Slicing a valley into transverse oscillators

(a) A particle in two dimensions has H = −∇² + V with V = x⁴/2 + x² + 36(y − x/4)² (ħ²/2m = 1). E₀ is its lowest energy. Bound E₀ from below by solving for y at fixed x, and from above by a trial state.
(b) As in (a), with V = x⁴ + x² + 36(y − x/4)².
(c) As in (a), with V = 2x⁴ + x² + 36(y − x/4)².

Bounds are rounded outwards (lower ones down, upper ones up). Gaps and percentages come from the rounded numbers as printed.

(a) At fixed x the y oscillator has energy at least 6. So E₀ is at least the lowest level of a particle on the line, for which now V = x⁴/2 + x² + 6. Its ground state is even, so work on x > 0. For real W(x), integrating ‖ψ′ + Wψ‖² by parts gives H = A†A + U, with A = d/dx + W and U = V + W′ − W² (W(0) = 0 leaves no boundary term). As A†A ≥ 0, E₀ ≥ inf U, and a number lies under U if the difference can be written with no negative term.

With W = ax, U = x⁴/2 + (1 − a²)x² + a + 6, and inf U is largest near a = 1.19. For W = 5x/4,
  W′ = 5/4 and W² = 25x²/16
  U = x⁴/2 − 9x²/16 + 29/4
  U − 3631/512 = x⁴/2 − 9x²/16 + 81/512 = (1/2)(x² − 9/16)² ≥ 0
so E₀ ≥ 3631/512 > 7.091.

With W = bx² + ax, U = (1/2 − b²)x⁴ − 2abx³ + (1 − a²)x² + 2bx + a + 6, and inf U is largest near a = 1.18 and b = 0.164. For W = x²/6 + 7x/6,
  W′ = x/3 + 7/6 and W² = x⁴/36 + 7x³/18 + 49x²/36
  U = 17x⁴/36 − 7x³/18 − 13x²/36 + x/3 + 43/6
  U − 43/6 = 17x⁴/36 − 7x³/18 − 13x²/36 + x/3 = (17/36)x²(x − 1)² + (5/9)x(x − 3/4)² + x/48 ≥ 0
so E₀ ≥ 43/6 > 7.166.

Upper bound, in the plane. Under ψ², let x and y − κx/4 be independent Gaussians with variances α and β, and means 0. The Gaussian has ⟨H⟩ = 1/(4α) + 1/(4β) + κ²/(64β) + 3α²/2 + α + 36β + 9α(1 − κ)²/4, and α = 17/50, β = 17/200 and κ = 4/5 give E₀ ≤ 25/34 + 50/17 + 2/17 + 2567/5000 + 153/50 + 153/5000 = 15721/2125 < 7.399.

So 7.166 ≤ E₀ ≤ 7.399, a gap of 3.2% of the zero-point energy. Numerically (uncertified) E₀ ≈ 7.3921. On the same scale the lower bounds 7.091 and 7.166 miss it by 4.1% and 3.1%, and the upper by 0.093%. The problem on the line has its level near 7.2419, so slicing causes 66% of the best lower bound's miss.

(b) At fixed x the y oscillator has energy at least 6. So E₀ is at least the lowest level of a particle on the line, for which now V = x⁴ + x² + 6.

With W = ax, U = x⁴ + (1 − a²)x² + a + 6, and inf U is largest near a = 1.33. For W = 4x/3,
  W′ = 4/3 and W² = 16x²/9
  U = x⁴ − 7x²/9 + 22/3
  U − 43/6 = x⁴ − 7x²/9 + 1/6 = (x² − 7/18)² + 5/324 ≥ 0
so E₀ ≥ 43/6 > 7.166.

With W = bx² + ax, U = (1 − b²)x⁴ − 2abx³ + (1 − a²)x² + 2bx + a + 6, and inf U is largest near a = 1.31 and b = 0.267. For W = x²/4 + 4x/3,
  W′ = x/2 + 4/3 and W² = x⁴/16 + 2x³/3 + 16x²/9
  U = 15x⁴/16 − 2x³/3 − 7x²/9 + x/2 + 22/3
  U − 29/4 = 15x⁴/16 − 2x³/3 − 7x²/9 + x/2 + 1/12 = x(x − 5/6)²(15x/16 + 43/48) + (37/576)(x − 1)² + 11x/1728 + 11/576 ≥ 0
so E₀ ≥ 29/4 = 7.25.

Upper bound, in the plane. The Gaussian has ⟨H⟩ = 1/(4α) + 1/(4β) + κ²/(64β) + 3α² + α + 36β + 9α(1 − κ)²/4, and α = 7/24, β = 1/12 and κ = 3/4 give E₀ ≤ 6/7 + 3 + 27/256 + 35/64 + 3 + 21/512 = 27061/3584 < 7.551.

So 7.250 ≤ E₀ ≤ 7.551, a gap of 4.0% of the zero-point energy. Numerically (uncertified) E₀ ≈ 7.5382. On the same scale the lower bounds 7.166 and 7.250 miss it by 4.9% and 3.8%, and the upper by 0.17%. The problem on the line has its level near 7.3924, so slicing causes 51% of the best lower bound's miss.

(c) At fixed x the y oscillator has energy at least 6. So E₀ is at least the lowest level of a particle on the line, for which now V = 2x⁴ + x² + 6.

With W = ax, U = 2x⁴ + (1 − a²)x² + a + 6, and inf U is largest near a = 1.52. For W = 3x/2,
  W′ = 3/2 and W² = 9x²/4
  U = 2x⁴ − 5x²/4 + 15/2
  U − 73/10 = 2x⁴ − 5x²/4 + 1/5 = 2(x² − 5/16)² + 3/640 ≥ 0
so E₀ ≥ 73/10 = 7.3.

With W = bx² + ax, U = (2 − b²)x⁴ − 2abx³ + (1 − a²)x² + 2bx + a + 6, and inf U is largest near a = 1.49 and b = 0.416. For W = x²/3 + 3x/2,
  W′ = 2x/3 + 3/2 and W² = x⁴/9 + x³ + 9x²/4
  U = 17x⁴/9 − x³ − 5x²/4 + 2x/3 + 15/2
  U − 223/30 = 17x⁴/9 − x³ − 5x²/4 + 2x/3 + 1/15 = (x − 7/10)²(17x²/9 + 74x/45 + 19/150) + 43x/1125 + 23/5000 ≥ 0
so E₀ ≥ 223/30 > 7.433.

Upper bound, in the plane. The Gaussian has ⟨H⟩ = 1/(4α) + 1/(4β) + κ²/(64β) + 6α² + α + 36β + 9α(1 − κ)²/4, and α = 1/4, β = 1/12 and κ = 3/4 give E₀ ≤ 1 + 3 + 27/256 + 5/8 + 3 + 9/256 = 497/64 < 7.766.

So 7.433 ≤ E₀ ≤ 7.766, a gap of 4.3% of the zero-point energy. Numerically (uncertified) E₀ ≈ 7.7478. On the same scale the lower bounds 7.300 and 7.433 miss it by 5.8% and 4.1%, and the upper by 0.23%. The problem on the line has its level near 7.6075, so slicing causes 45% of the best lower bound's miss.